Li₂He⁷⁺ as an isosceles triangle with an apex of 75°: a lower bound from the local energy of a combination of Slater functions

An electron moves around these fixed nuclei, with positions (x, y, z) in bohr:
  1: charge 2 at (−0.276, 0, 0)
  2: charge 3 at (0.041, 0.244, 0)
  3: charge 3 at (0.041, −0.244, 0)
E is the ground-state energy. In atomic units, without the constant repulsion between the nuclei, H = −∇²/2 + V, where V is the sum over the nuclei of −(charge)/(distance from the nucleus). Write Δ for ∇².
A variational calculation with many Gaussians gives E ≈ −16.776 (computed). The task is to prove a lower bound without a basis set.

Terms that are alike share a coefficient, and are written as sums:
  Σ is over all the nuclei
  Σ_A is over nucleus 1
  Σ_B is over nuclei 2 and 3
  Σ_K is over the pairs (1, 2) and (1, 3), 0.40 apart
  Σ_L is over the pair (2, 3), 0.49 apart
  Σ_T is over the triple (1, 2, 3)
Inside a sum, a, b and d are the electron's distances from the first, second and third nucleus. So |∇a| = 1 and Δa = 2/a, and c = ∇a·∇b is the cosine of the angle between the directions to the two nuclei. Also r² = x² + y² + z².

For a positive function P, which may have cusps but no kink across a surface, the local energy of φ = P is
  W = Hφ/φ = V − ΔP/(2P).
For any state ψ, integration by parts gives ⟨ψ|H − W|ψ⟩ = ∫|∇ψ − ψ∇φ/φ|²/2 ≥ 0, so E ≥ inf W (Barta's inequality). If P is a linear combination of fixed functions, W ≥ a given bound is one linear constraint on the coefficients for each point, so the best bound comes from linear programs, and needs no integrals. Only a few constraints are active. Adding a multiple of f to P changes W at the rate ((V − W)f − Δf/2)/P. The sum of these rates, weighted by the active constraints' Lagrange multipliers, is the rate at which the best bound starts to change, so it gives the coefficient's sign. The exception is an f that outgrows P far away, as a negative coefficient would then make P negative. Limits are for ε → 0⁺. Where W diverges, the constraint is that its leading coefficient is not negative, and the rates are those of that coefficient. The rates use the printed coefficients. Multipliers and optimized values are only computed. The multipliers add up to 1, apart from those where W diverges, and negligible ones are left out. “Proved” means that P > 0 and W ≥ the bound were verified for all configurations by interval arithmetic on boxes, with 1/r as a coordinate far away, and with each pole bounded through its coefficient. Proved bounds are rounded down, and the gaps and their percentages come from the bounds and E as printed.

Far away, W tends to −k²/2 if P falls off as exp(−kr), so the bound can only approach E if k ≤ √(−2E) ≈ 5.79. Start with equal orbitals on all the nuclei, P = Σ(exp(−5a)). At a nucleus, W has a pole with coefficient 5/P minus the charge. For one nucleus of each kind:
  nucleus 1: P ≈ 1.271, coefficient 1.934
  nucleus 2: P ≈ 1.222, coefficient 1.092
No pole is negative, and E ≥ −24.5 is proved, which leaves a gap of 7.7 to the computed E. W is lowest at (−0.01, 0, 0), 0.25 from nuclei 2 and 3, which is constraint (1).

Each new term comes from a scan of simple ones, with exponents and constants sized from the variational calculation. Every candidate in turn is added, with all the coefficients roughly optimized, and is set aside if that fails or makes them very large. One of the rest is picked by how close its bound comes to the computed E, with a penalty for a long formula. The other candidates shown are sampled afterwards, favouring those that gain, but leaving out any that beat it or nearly tie. Pairs of the candidates shown are tried too, though some may be skipped. A pair is kept only if it looks clearly better than those tried that include the term picked and have no tiny coefficient. The search also tries dropping a term that it added earlier. These tries are reported only when they are adopted.

Round 1. About 80 candidates are tried for a term βf, including these:
  f = z² exp(−10√(0.1 + r²)), Δf = (2 + 100r²z²/(0.1 + r²) + 10r²z²/((0.1 + r²)√(0.1 + r²)) − 70z²/√(0.1 + r²)) exp(−10√(0.1 + r²)).
  f = Σ_L((a + b) exp(−2.5a − 2.5b)), Δf = Σ_L((2/a − 5(a + b)/a + 2/b − 5(a + b)/b − 10(1 + c) + 12.5(1 + c)(a + b)) exp(−2.5a − 2.5b)). It outgrows P far away, so β ≥ 0.
  f = Σ_K(exp(−2.5a − 2.5b)/(a + b)), Δf = Σ_K((−5/(a(a + b)) − 5/(b(a + b)) + 12.5(1 + c)/(a + b) − 2/(a(a + b)²) − 2/(b(a + b)²) + 10(1 + c)/(a + b)² + 4(1 + c)/(a + b)³) exp(−2.5a − 2.5b)).
  f = z² exp(−5√(0.1 + r²))/(0.1 + r²), Δf = (2/(0.1 + r²) − 35z²/((0.1 + r²)√(0.1 + r²)) − 14z²/(0.1 + r²)² + 25r²z²/(0.1 + r²)² + 25r²z²/((0.1 + r²)²√(0.1 + r²)) + 8r²z²/(0.1 + r²)³) exp(−5√(0.1 + r²)).
  f = Σ_K((b − a) exp(−5b)), Δf = Σ_K((−2/a + 2/b − 20 + 10a/b − 25a + 25b + 10c) exp(−5b)).
  f = Σ_T(exp(−1.7a − 1.7b − 1.7d)).
With all the coefficients optimized again:
  f | rate at (1) | best β | bound
  z² exp(−10√(0.1 + r²)) | −0.050 | −19 | −23.5
  Σ_L((a + b) exp(−2.5a − 2.5b)) | −0.49 | no gain (meaning under about 1% of what is left to gain)
  Σ_K(exp(−2.5a − 2.5b)/(a + b)) | 11 | 0.21 | −23.7
  z² exp(−5√(0.1 + r²))/(0.1 + r²) | −2.4 | −0.37 | −23.6
  Σ_K((b − a) exp(−5b)) | 3.9 | 0.73 | −21.9
  Σ_T(exp(−1.7a − 1.7b − 1.7d)) | 4.0 | 3.8 | −18.6
Keep Σ_T(exp(−1.7a − 1.7b − 1.7d)), so that P = Σ(exp(−5a)) + β Σ_T(exp(−1.7a − 1.7b − 1.7d)).
With β = 3.8, E ≥ −18.6 is proved, which leaves a gap of 1.8.
At the optimum, the active constraint is:
  (1) (0.08, 0.14, 0), 0.11 from nucleus 2: multiplier 1

Round 2. About 80 candidates are tried for a term γf, including these:
  f = Σ_L(b² exp(−5a) + a² exp(−5b)), Δf = Σ_L((6 − 10b²/a + 25b² − 20bc) exp(−5a) + (6 − 10a²/b + 25a² − 20ac) exp(−5b)). It outgrows P far away, so γ ≥ 0.
  f = Σ_B(a² exp(−5a)), Δf = Σ_B((6 − 30a + 25a²) exp(−5a)). It outgrows P far away, so γ ≥ 0.
  f = x² exp(−5√(0.3 + r²))/(0.3 + r²), Δf = (2/(0.3 + r²) − 35x²/((0.3 + r²)√(0.3 + r²)) − 14x²/(0.3 + r²)² + 25r²x²/(0.3 + r²)² + 25r²x²/((0.3 + r²)²√(0.3 + r²)) + 8r²x²/(0.3 + r²)³) exp(−5√(0.3 + r²)).
  f = Σ_L((a² − b²) exp(−15a) + (b² − a²) exp(−15b)), Δf = Σ_L((−90a + 30b²/a + 225a² − 225b² + 60bc) exp(−15a) + (30a²/b − 90b − 225a² + 60ac + 225b²) exp(−15b)).
  f = y² exp(−5√(0.3 + r²))/(0.3 + r²), Δf = (2/(0.3 + r²) − 35y²/((0.3 + r²)√(0.3 + r²)) − 14y²/(0.3 + r²)² + 25r²y²/(0.3 + r²)² + 25r²y²/((0.3 + r²)²√(0.3 + r²)) + 8r²y²/(0.3 + r²)³) exp(−5√(0.3 + r²)).
  f = Σ_L(exp(−5b)/(1 + a) + exp(−5a)/(1 + b)), Δf = Σ_L((−10/(a(1 + b)) + 25/(1 + b) − 2/(b(1 + b)²) + 10c/(1 + b)² + 2/(1 + b)³) exp(−5a) + (−10/(b(1 + a)) + 25/(1 + a) − 2/(a(1 + a)²) + 10c/(1 + a)² + 2/(1 + a)³) exp(−5b)).
With all the coefficients optimized again:
  f | rate at (1) | best γ | bound
  Σ_L(b² exp(−5a) + a² exp(−5b)) | −2.0 | no gain
  Σ_B(a² exp(−5a)) | −0.78 | no gain
  x² exp(−5√(0.3 + r²))/(0.3 + r²) | −0.085 | −1.3 | −18.49
  Σ_L((a² − b²) exp(−15a) + (b² − a²) exp(−15b)) | 1.5 | 0.096 | −18.53
  y² exp(−5√(0.3 + r²))/(0.3 + r²) | −0.048 | −2.5 | −18.49
  Σ_L(exp(−5b)/(1 + a) + exp(−5a)/(1 + b)) | 3.0 | 3.6 | −17.67
Keep Σ_L(exp(−5b)/(1 + a) + exp(−5a)/(1 + b)), so that P = Σ(exp(−5a)) + β Σ_T(exp(−1.7a − 1.7b − 1.7d)) + γ Σ_L(exp(−5b)/(1 + a) + exp(−5a)/(1 + b)).
With γ = 3 and β = 10, E ≥ −17.7 is proved, which leaves a gap of 0.92.

Round 3. About 80 candidates are tried for a term δf, including these:
  f = Σ_L(exp(−7.5a − 7.5b)), Δf = Σ_L((−15/a − 15/b + 112.5(1 + c)) exp(−7.5a − 7.5b)).
  f = Σ_K(b² exp(−5a)), Δf = Σ_K((6 − 10b²/a + 25b² − 20bc) exp(−5a)). It outgrows P far away, so δ ≥ 0.
  f = Σ_A(exp(−5a)/(1 + a)), Δf = Σ_A((−10/(a(1 + a)) + 25/(1 + a) − 2/(a(1 + a)²) + 10/(1 + a)² + 2/(1 + a)³) exp(−5a)).
  f = Σ_L(exp(−5a − 5b)), Δf = Σ_L((−10/a − 10/b + 50 + 50c) exp(−5a − 5b)).
  f = Σ_K((a − b)² exp(−2.5a − 2.5b)), Δf = Σ_K((4(a − b)/a − 5(a − b)²/a − 4(a − b)/b − 5(a − b)²/b + 4(1 − c) + 12.5(1 + c)(a − b)²) exp(−2.5a − 2.5b)).
  f = Σ_K((b − a) exp(−5b)).
  f = Σ_A(exp(−5a)/(0.3 + a)), Δf = Σ_A((−10/(a(0.3 + a)) + 25/(0.3 + a) − 2/(a(0.3 + a)²) + 10/(0.3 + a)² + 2/(0.3 + a)³) exp(−5a)).
With all the coefficients optimized again:
  f | best δ | bound
  Σ_L(exp(−7.5a − 7.5b)) | −7.5 | −17.43
  Σ_K(b² exp(−5a)) | no gain
  Σ_A(exp(−5a)/(1 + a)) | −0.40 | −17.53
  Σ_L(exp(−5a − 5b)) | −3.3 | −17.38
  Σ_K((a − b)² exp(−2.5a − 2.5b)) | −1.4 | −17.48
  Σ_K((b − a) exp(−5b)) | 0.73 | −17.45
  Σ_A(exp(−5a)/(0.3 + a)) | −0.068 | −17.64
Keep Σ_L(exp(−5a − 5b)), so that P = Σ(exp(−5a)) + β Σ_T(exp(−1.7a − 1.7b − 1.7d)) + γ Σ_L(exp(−5b)/(1 + a) + exp(−5a)/(1 + b)) + δ Σ_L(exp(−5a − 5b)).
With δ = −3.3, γ = 3.5 and β = 13, E ≥ −17.39 is proved, which leaves a gap of 0.61.
At the optimum, the active constraints are:
  (1) (−0.15, 0.34, 0), 0.21 from nucleus 2: multiplier 0.66
  (2) (0.18, 0, 0), 0.28 from nuclei 2 and 3: multiplier 0.29
  (3) (−0.36, 0, 0), 0.084 from nucleus 1: multiplier 0.05

Round 4. So far k = 5. Try other values in P = Σ(exp(−ka)) + β Σ_T(exp(−ka/3 − kb/3 − kd/3)) + γ Σ_L(exp(−kb)/(1 + a) + exp(−ka)/(1 + b)) + δ Σ_L(exp(−5a − 5b)), with k/3 rounded up to two digits, optimizing the coefficients for each:
  k = 4.1: −19.88
  k = 4.6: set aside (meaning that the optimization failed, or made a coefficient far larger)
  k = 5: −17.38
  k = 5.4: −17.78
  k = 5.7: −18.45
So k stays at 5.

Round 5. About 80 candidates are tried for a term ηf, including these:
  f = Σ_B(a exp(−5a)), Δf = Σ_B((2/a − 20 + 25a) exp(−5a)). It outgrows P far away, so η ≥ 0.
  f = y² exp(−5√(0.3 + r²))/(0.3 + r²).
  f = Σ_B(a² exp(−5a)). It outgrows P far away, so η ≥ 0.
  f = x exp(−10√(0.1 + r²)), Δf = (100r²x/(0.1 + r²) + 10r²x/((0.1 + r²)√(0.1 + r²)) − 50x/√(0.1 + r²)) exp(−10√(0.1 + r²)).
  f = Σ_K((a + b)² exp(−2.5a − 2.5b)), Δf = Σ_K((4(a + b)/a − 5(a + b)²/a + 4(a + b)/b − 5(a + b)²/b + 4(1 + c) − 20(1 + c)(a + b) + 12.5(1 + c)(a + b)²) exp(−2.5a − 2.5b)). It outgrows P far away, so η ≥ 0.
  f = Σ_K((b − a) exp(−5b)).
  f = Σ_K((a + b) exp(−2.5a − 2.5b)), Δf = Σ_K((2/a − 5(a + b)/a + 2/b − 5(a + b)/b − 10(1 + c) + 12.5(1 + c)(a + b)) exp(−2.5a − 2.5b)). It outgrows P far away, so η ≥ 0.
With all the coefficients optimized again:
  f | rates at (1), (2), (3) | weighted sum | best η | bound
  Σ_B(a exp(−5a)) | 0.072, 0.070, −0.38 | 0.049 | 0.57 | −17.37
  y² exp(−5√(0.3 + r²))/(0.3 + r²) | 0.043, −0.042, −0.025 | 0.015 | 1.5 | −17.37
  Σ_B(a² exp(−5a)) | −0.094, −0.053, −0.16 | −0.085 | no gain
  x exp(−10√(0.1 + r²)) | −0.0034, 0.052, 0.00099 | 0.013 | 10 | −17.34
  Σ_K((a + b)² exp(−2.5a − 2.5b)) | −0.26, −0.18, −1.1 | −0.28 | no gain
  Σ_K((b − a) exp(−5b)) | 0.21, 0.21, 0.13 | 0.21 | 0.70 | −17.28
  Σ_K((a + b) exp(−2.5a − 2.5b)) | −0.012, −0.057, −0.34 | −0.041 | no gain
Keep Σ_K((b − a) exp(−5b)), so that P = Σ(exp(−5a)) + β Σ_T(exp(−1.7a − 1.7b − 1.7d)) + γ Σ_L(exp(−5b)/(1 + a) + exp(−5a)/(1 + b)) + δ Σ_L(exp(−5a − 5b)) + η Σ_K((b − a) exp(−5b)).
With η = 0.7, δ = −2.5, γ = 3.7 and β = 10.6, E ≥ −17.29 is proved, which leaves a gap of 0.51.
At the optimum, the active constraints are:
  (1) (0.26, 0, 0), 0.33 from nuclei 2 and 3: multiplier 0.66
  (2) (−0.03, 0.42, 0), 0.19 from nucleus 2: multiplier 0.21
  (3) (−0.35, 0.11, 0), 0.13 from nucleus 1: multiplier 0.13

Round 6. About 80 candidates are tried for a term ζf, including these:
  f = Σ_L((a − b) exp(−5a) + (b − a) exp(−5b)), Δf = Σ_L((2/a − 2/b − 20 + 10b/a + 25a − 25b + 10c) exp(−5a) + (−2/a + 2/b − 20 + 10a/b − 25a + 25b + 10c) exp(−5b)).
  f = Σ_K(exp(−2.5a − 2.5b)), Δf = Σ_K((−5/a − 5/b + 12.5(1 + c)) exp(−2.5a − 2.5b)).
  f = Σ_L(ab exp(−5a − 5b)), Δf = Σ_L((2a/b + 2b/a − 10a(2 + c) − 10b(2 + c) + 2c + 50ab(1 + c)) exp(−5a − 5b)).
  f = Σ_B(exp(−5a)/(0.3 + a)), Δf = Σ_B((−10/(a(0.3 + a)) + 25/(0.3 + a) − 2/(a(0.3 + a)²) + 10/(0.3 + a)² + 2/(0.3 + a)³) exp(−5a)).
  f = x² exp(−10√(0.1 + r²)), Δf = (2 + 100r²x²/(0.1 + r²) + 10r²x²/((0.1 + r²)√(0.1 + r²)) − 70x²/√(0.1 + r²)) exp(−10√(0.1 + r²)).
  f = Σ_K((b² − a²) exp(−15b)), Δf = Σ_K((30a²/b − 90b − 225a² + 60ac + 225b²) exp(−15b)).
With all the coefficients optimized again:
  f | rates at (1), (2), (3) | weighted sum | best ζ | bound
  Σ_L((a − b) exp(−5a) + (b − a) exp(−5b)) | 0.77, −1.1, 0.18 | 0.30 | 0.19 | −17.25
  Σ_K(exp(−2.5a − 2.5b)) | −0.24, −0.13, 0.58 | −0.11 | −0.32 | −17.26
  Σ_L(ab exp(−5a − 5b)) | 0.019, 0.0046, −0.0040 | 0.013 | 16 | −17.15
  Σ_B(exp(−5a)/(0.3 + a)) | −1.7, 0.75, −1.6 | −1.2 | −0.070 | −17.20
  x² exp(−10√(0.1 + r²)) | 0.017, −0.0021, 0.0061 | 0.012 | 23 | −17.17
  Σ_K((b² − a²) exp(−15b)) | 0.063, 0.12, −0.0029 | 0.066 | 0.39 | −17.26
Keep Σ_L(ab exp(−5a − 5b)), so that P = Σ(exp(−5a)) + β Σ_T(exp(−1.7a − 1.7b − 1.7d)) + γ Σ_L(exp(−5b)/(1 + a) + exp(−5a)/(1 + b)) + δ Σ_L(exp(−5a − 5b)) + η Σ_K((b − a) exp(−5b)) + ζ Σ_L(ab exp(−5a − 5b)).
With ζ = 16, η = 1, δ = −2, γ = 2.9 and β = 6.1, E ≥ −17.17 is proved, which leaves a gap of 0.39.

In all, P = Σ(exp(−5a)) + 6.1 Σ_T(exp(−1.7a − 1.7b − 1.7d)) + 2.9 Σ_L(exp(−5b)/(1 + a) + exp(−5a)/(1 + b)) − 2 Σ_L(exp(−5a − 5b)) + Σ_K((b − a) exp(−5b)) + 16 Σ_L(ab exp(−5a − 5b))
gives E ≥ −17.17. The gap is 2.3% of the binding energy, −E.